One electron in HeH₂³⁺, with neighbouring nuclei 0.5 bohr apart

Nuclei of charges 1, 2 and 1 are fixed in that order on a line, 0.5 bohr apart. In atomic units and in the continuum, an electron has h = −∇²/2 − Σ Zₖ/rₖ. Bound its lowest level E.

Final and intermediate bounds are rounded outwards (lower ones down, upper ones up), with their coefficients and those of P rounded in the safe direction. Gaps come from the printed bounds.

1. The united atom. With kinetic shares 1/4, 1/2, 1/4, h is an average of atoms of charge 4, so E ≥ −4²/2 = −8.

2. One function on each nucleus. With K = (κ² − ∇²)/2, each 1/rₖ is K/κ on e^(−κrₖ) and at most K/(2κ) on its K-orthogonal complement (Coulomb Sturmians). In K's inner product their normalized overlap is S = (1 + κd)e^(−κd) at distance d. So h's nth level is at least −κ²/2 if Σ Zₖ + λₙ ≤ 2κ, where λₙ is the nth largest eigenvalue of SₖₗZₗ.
At κ = 3.34, S is at most 0.5027 (d = 0.5) and 0.1538 (d = 1), and λ₁ is at most the largest row sum with the weights 0.66, 1, 0.66:
nuclei 1 and 3: 1 + (2·0.5027 + 0.66·0.1538)/0.66 ≤ 2.678
nucleus 2: 2 + 1.32·0.5027 ≤ 2.664
As 4 + 2.678 ≤ 2·3.34, E ≥ −3.34²/2 ≥ −5.578.

3. Sharing between pairs of nuclei. Take a charge 1 from each end of 1–2, 2–3, and share the kinetic energy in proportion to charge. That makes h an average of diatomics h′ with charges 2 and 2. Let R be a diatomic's length, and r₁ and r₂ the distances to its ends. Put ξ = (r₁ + r₂)/R, η = (r₂ − r₁)/R, x = η² and ψ = (ξ + c)^σ·e^(−pξ)P(x), with σ = 4R/(2p) − 1. Then h′ψ/ψ + 2p²/R² = (GP/P − f)/(2r₁r₂), where y = 1/(ξ + c),
f = σ[2pc + σ + 1 − 2(p(c² − 1) + cσ)y + (σ − 1)(c² − 1)y²] and GP = (1 − x)(p²P − 2P′ − 4xP″) + 4xP′.
By Barta's inequality, P > 0 and GP ≥ P·max f prove that h′ is at least −2p²/R². P comes from the power series, and a polynomial is nonnegative on [0, 1] if its coefficients' running sums are.
R = 0.5, p = 0.86: σ = 2/1.72 − 1 ≈ 0.16279, and c = 0.9 gives f ≤ 0.442 + 0.006y + 0.026y² ≤ 0.453 for 0 < y ≤ 1/1.9. P = 1 + 0.14x has GP − 0.453P = 0.0066 + 0.140524x − 0.103544x², with running sums 0.0066, 0.147124, 0.04358. So h′ ≥ −2·0.86²/0.5² ≥ −5.917.
Hence E ≥ −5.917.

4. A trial state. Put (2 + s)e^(−s) at nucleus 2, with s = 3.5r. Its kinetic energy is (7/26)·3.5², and its potential is 3.5·v(s), with v = 1/s − (1/s + 33/26 + 7s/13 + s²/13)e^(−2s).
Charge 2 at the centre: v = 19/26.
Charge 2 at distance 0.5: s = 1.75 and v ≥ 0.48027.
So E ≤ (7/26)·3.5² − 3.5·(2·(19/26) + 2·0.48027) ≤ −5.179.

Result: −5.578 ≤ E ≤ −5.179. Relative to the trial state's total binding, 5.179, the gaps are 54.5% (united atom), 7.7% (Sturmians) and 14.2% (pairs of nuclei). A Gaussian basis gives −5.251 (uncertified), 0.327 above the lower bound and 0.072 below the upper. The nuclei repel by 4/0.5 + 1 = 9, so the total is at least 3.422, above the −2 of separated nuclei.

Second case. Nuclei of charges 1, 2 and 1 are fixed in that order on a line, 0.8 bohr apart.

1. The united atom. As in the last case.

2. One function on each nucleus.
At κ = 3.14, S is at most 0.2849 (d = 0.8) and 0.0397 (d = 1.6), and λ₁ is at most the largest row sum with the weights 0.46, 1, 0.46:
nuclei 1 and 3: 1 + (2·0.2849 + 0.46·0.0397)/0.46 ≤ 2.279
nucleus 2: 2 + 0.92·0.2849 ≤ 2.263
As 4 + 2.279 ≤ 2·3.14, E ≥ −3.14²/2 ≥ −4.930.

3. Sharing between pairs of nuclei. Take a charge 1 from each end of 1–2, 2–3, and share the kinetic energy in proportion to charge. That makes h an average of diatomics h′ with charges 2 and 2.
R = 0.8, p = 1.25: σ = 3.2/2.5 − 1 = 0.28, and c = 0.9 gives f ≤ 0.989 − 0.008y + 0.039y² ≤ 0.996 for 0 < y ≤ 1/1.9. P = 1 + 0.283x + 0.024x² has GP − 0.996P = 0.0005 + 0.0078195x + 0.0514085x² − 0.0375x³, with running sums 0.0005, 0.0083195, 0.059728, 0.022228. So h′ ≥ −2·1.25²/0.8² ≥ −4.883.
Hence E ≥ −4.883.

4. A trial state. Put (2 + s)e^(−s) at nucleus 2, with s = 3r. Its kinetic energy is (7/26)·3², and its potential is 3·v(s), with v = 1/s − (1/s + 33/26 + 7s/13 + s²/13)e^(−2s).
Charge 2 at the centre: v = 19/26.
Charge 2 at distance 0.8: s = 2.4 and v ≥ 0.38851.
So E ≤ (7/26)·3² − 3·(2·(19/26) + 2·0.38851) ≤ −4.292.

Result: −4.883 ≤ E ≤ −4.292. Relative to the trial state's total binding, 4.292, the gaps are 86.4% (united atom), 14.9% (Sturmians) and 13.8% (pairs of nuclei). A Gaussian basis gives −4.355 (uncertified). The nuclei repel by 4/0.8 + 1/1.6 = 5.625, so the total is at least 0.742, above the −2 of separated nuclei.

Third case. Nuclei of charges 1, 2 and 1 are fixed in that order on a line, 2 bohr apart.

1. The united atom. As in the last case.

2. One function on each nucleus.
At κ = 3.01, S is at most 0.0171 (d = 2) and 0.0001 (d = 4), and λ₁ is at most the largest row sum with the weights 0.034, 1, 0.034:
nuclei 1 and 3: 1 + (2·0.0171 + 0.034·0.0001)/0.034 ≤ 2.006
nucleus 2: 2 + 0.068·0.0171 ≤ 2.002
As 4 + 2.006 ≤ 2·3.01, E ≥ −3.01²/2 ≥ −4.531.

3. A ball around each nucleus. For any vector field F, −∇² ≥ div F − F². Take F outward, of size Z(1 − x²) with x = r/a, in disjoint balls of radius a, and zero outside. In a ball that leaves the potential −W, with W ≤ Z²(1 − x²)²/2 + 2Zx/a + Σ Zₖ/(dₖ − ax), summed over the other nuclei at distances dₖ. That sum is convex, so it lies below its chord. The resulting quartic is convex for x ≥ 0.6, and below that x² − x⁴/2 ≥ 0.82x². Outside the balls the attraction is harmonic, so it peaks on a surface, where it's below W. Hence E ≥ −max W.
Nuclei 1 and 3, a = 0.8: the chord runs from 2/2 + 1/4 = 1.25 to 2/1.2 + 1/3.2 ≤ 1.980, so
W ≤ 1.75 + 3.23x − x² + x⁴/2 ≤ max(1.75 + 0.6·3.23 − 0.36·0.82, 4.48) = 4.48.
Nucleus 2, a = 1.2: the chord runs from 2/2 = 1 to 2/0.8 = 2.5, so
W ≤ 3 + 4.834x − 4x² + 2x⁴ ≤ max(3 + 0.6·4.834 − 0.36·3.28, 5.834) = 5.834.
So E ≥ −5.834.

4. A trial state. Put e^(−s) at nucleus 2, with s = 2r. Its kinetic energy is (1/2)·2², and its potential is 2·v(s), with v = 1/s − (1/s + 1)e^(−2s).
Charge 2 at the centre: v = 1.
Charge 2 at distance 2: s = 4 and v ≥ 0.24958.
So E ≤ (1/2)·2² − 2·(2 + 2·0.24958) ≤ −2.998.

Result: −4.531 ≤ E ≤ −2.998. Relative to the trial state's total binding, 2.998, the gaps are 167% (united atom), 51.1% (Sturmians) and 94.6% (balls). The nuclei repel by 4/2 + 1/4 = 2.25, so the total is at least −2.281, which doesn't exclude binding below −2.